Twelve strictly correlated electrons in a dome-shaped dot with a Gaussian core

In the continuous plane, twelve electrons have a density ρ that is the sum of a part ∝ exp(−r²), holding 2, and a part ∝ (1 − r²/100)² for r < 10, holding 10. Pairs at distance d repel with w = 1/d. V is the least mean repulsion of any plan, a joint distribution of the 12 positions with density ρ.

Bounds on V are rounded outwards (lower ones down, upper ones up), and percentages come from the printed numbers unless stated otherwise.

A first bound uses only ∫r²ρ = 2·1 + 10·25 = 252. As Σ_{i<j} d² = 12Σ|r_i|² − |Σr_i|², the mean d² of the 66 pairs is at most (2/11)·252 ≈ 45.8, and since w is falling and convex in d², V is at least 66 times w at that d²: V ≥ 9.7.

Upper bounds. The mean number N(r) within r is 1, 2, … at r = 0.737, 1.23, 1.91, 2.68, 3.35, 3.96, 4.54, 5.13, 5.75, 6.44, 7.32. Cut ρ into 2400 thin annuli of equal weight, deal them into 200 equally likely configurations, optimize each one's angles and rotate it at random. Placing electrons at N(r) = t, 1 + t, 2 + t, … for 0 < t < 1 gives V ≤ 13.7209, the zigzag t, 2 − t, 2 + t, 4 − t, 4 + t, … gives 13.6481, and annealing the deal gives 13.6328 (10 s).

Lower bounds. Suppose w ≥ g = u(r) + u(r′) + Σ_{l≤L} K_l(r, r′) cos lθ at all radii and mutual angles θ, where each kernel K_l is positive semidefinite. Summed over all pairs and self-pairs, its term is a sum of squared multipole moments, which average at least those of ρ (zero for l > 0). So V ≥ 11∫ρu + ½∬ρρK₀ − ½Σ∫ρK_l(r, r). A semidefinite program finds g in 20 radial splines, and interval arithmetic checks it everywhere, lowering it slightly where needed. Gaps to the best plan are relative to its repulsion:
L | unknowns | V ≥ | gap | time | g at r = r′ = 4
0 | 210 | 10.5088 | 23% | 5 s | 0.125
1 | 420 | 12.7576 | 6.4% | 8 s | 0.175 + 0.071 cos θ
2 | 630 | 13.3699 | 1.9% | 8 s | 0.204 + 0.111 cos θ + 0.032 cos 2θ
3 | 840 | 13.5595 | 0.54% | 10 s | 0.222 + 0.137 cos θ + 0.051 cos 2θ + 0.015 cos 3θ
4 | 1050 | 13.6138 | 0.14% | 12 s | 0.231 + 0.151 cos θ + 0.062 cos 2θ + 0.023 cos 3θ + 0.006 cos 4θ
6 | 1470 | 13.6216 | 0.082% | 15 s | 0.234 + 0.156 cos θ + 0.066 cos 2θ + 0.026 cos 3θ + 0.008 cos 4θ + 0.002 cos 5θ
8 | 1890 | 13.6220 | 0.079% | 19 s | 0.234 + 0.156 cos θ + 0.066 cos 2θ + 0.026 cos 3θ + 0.008 cos 4θ + 0.002 cos 5θ
Terms of g under 0.0005 in size are left out.

So 13.6220 ≤ V ≤ 13.6328. What follows is uncertified. In the best plan, multipole fluctuations account for 5% of the unrounded gap (l = 0), 8% (l = 1), 8% (l = 2), 7% (l = 3), 4% (l = 4) and 3% (l = 5). The rest is any other l, w − g on the plan's pairs, and discretization.

The bound's derivative approximates the Kantorovich potential v = δV/δρ; a trap −v would balance the repulsion. The last three columns are averages over the best plan, for an electron at r and for the count within r:
r | N(r) | ρ | v − v(8.5) | r² × outward force | distance to nearest neighbour | count's variance
0.3 | 0.20 | 0.68 | 2.88 | 0.04 | 1.5 | 0.16
0.54 | 0.59 | 0.57 | 2.76 | 0.17 | 1.4 | 0.24
1.1 | 1.76 | 0.28 | 2.39 | 0.82 | 1.5 | 0.40
1.9 | 2.99 | 0.11 | 1.89 | 1.96 | 1.9 | 0.04
2.8 | 4.17 | 0.081 | 1.47 | 3.20 | 2.5 | 0.52
3.6 | 5.41 | 0.072 | 1.17 | 4.50 | 3.0 | 0.46
4.3 | 6.58 | 0.063 | 0.937 | 5.85 | 3.3 | 0.71
5 | 7.78 | 0.054 | 0.729 | 7.07 | 3.8 | 0.52
5.7 | 8.92 | 0.044 | 0.544 | 8.13 | 3.9 | 0.10
6.6 | 10.20 | 0.030 | 0.336 | 9.21 | 4.4 | 0.79
7.8 | 11.40 | 0.015 | 0.110 | 10.23 | 4.8 | 0.25
8.5 | 11.79 | 0.0074 | 0 | 10.57 | 5.5 | 0.17

How closely the rounded series for g follow w at r = r′ = 4 (rounded and not yet lowered, they can slightly exceed it):
θ | w | L = 1 | L = 2 | L = 4 | L = 8
15° | 0.958 | 0.244 | 0.339 | 0.450 | 0.465
30° | 0.483 | 0.236 | 0.316 | 0.390 | 0.396
45° | 0.327 | 0.225 | 0.282 | 0.316 | 0.317
60° | 0.250 | 0.211 | 0.244 | 0.250 | 0.250
75° | 0.205 | 0.193 | 0.205 | 0.203 | 0.205
90° | 0.177 | 0.175 | 0.172 | 0.175 | 0.176
105° | 0.158 | 0.157 | 0.148 | 0.157 | 0.157
120° | 0.144 | 0.140 | 0.133 | 0.145 | 0.144
150° | 0.129 | 0.114 | 0.124 | 0.128 | 0.130
180° | 0.125 | 0.104 | 0.125 | 0.125 | 0.124

Each program's dual is a relaxed pair distribution. In any plan 12 + 2⟨Σ_{i<j} cos lθ⟩ is a mean square, but these distributions need to keep it nonnegative only for l ≤ L:
l | L = 1 | L = 2 | L = 4 | L = 8 | plan
1 | 0.1 | 0.3 | 0.2 | 0.3 | 0.3
2 | −110 | 0.3 | 1.1 | 1.4 | 0.9
3 | 41 | −92 | 2.2 | 1.7 | 2.1
4 | 118 | 52 | 9 | 12 | 10
5 | −31 | 15 | −33 | 1.1 | 1.1
6 | −69 | 82 | 65 | 23 | 27

Some of the plan's configurations, as radii and angles from the outermost, with their repulsion before rounding:
7.1 at 0°, 6.4 at 109°, 6.1 at 261°, 5.1 at 54°, 4.8 at 159°, 4.5 at 311°, 4.5 at 213°, 2.3 at 6°, 2.1 at 95°, 1.6 at 273°, 1.3 at 179°, 0.21 at 24°: repulsion 13.8
9.2 at 0°, 5.8 at 142°, 5.8 at 219°, 5.7 at 85°, 5.6 at 275°, 4.0 at 33°, 4.0 at 328°, 2.9 at 181°, 1.9 at 100°, 1.9 at 261°, 1.0 at 1°, 0.37 at 180°: repulsion 13.6
8.6 at 0°, 6.2 at 86°, 5.9 at 145°, 5.6 at 226°, 5.4 at 281°, 3.9 at 37°, 3.7 at 332°, 3.1 at 184°, 2.2 at 104°, 1.7 at 265°, 0.86 at 8°, 0.49 at 173°: repulsion 13.6
7.9 at 0°, 6.6 at 83°, 6.4 at 147°, 5.4 at 229°, 5.3 at 282°, 3.6 at 38°, 3.5 at 332°, 3.3 at 185°, 2.6 at 107°, 1.5 at 264°, 0.77 at 12°, 0.60 at 164°: repulsion 13.6
8.2 at 0°, 7.4 at 124°, 7.2 at 259°, 4.9 at 193°, 4.4 at 74°, 4.2 at 311°, 3.5 at 16°, 3.1 at 141°, 2.9 at 244°, 1.1 at 72°, 0.97 at 319°, 0.69 at 192°: repulsion 13.5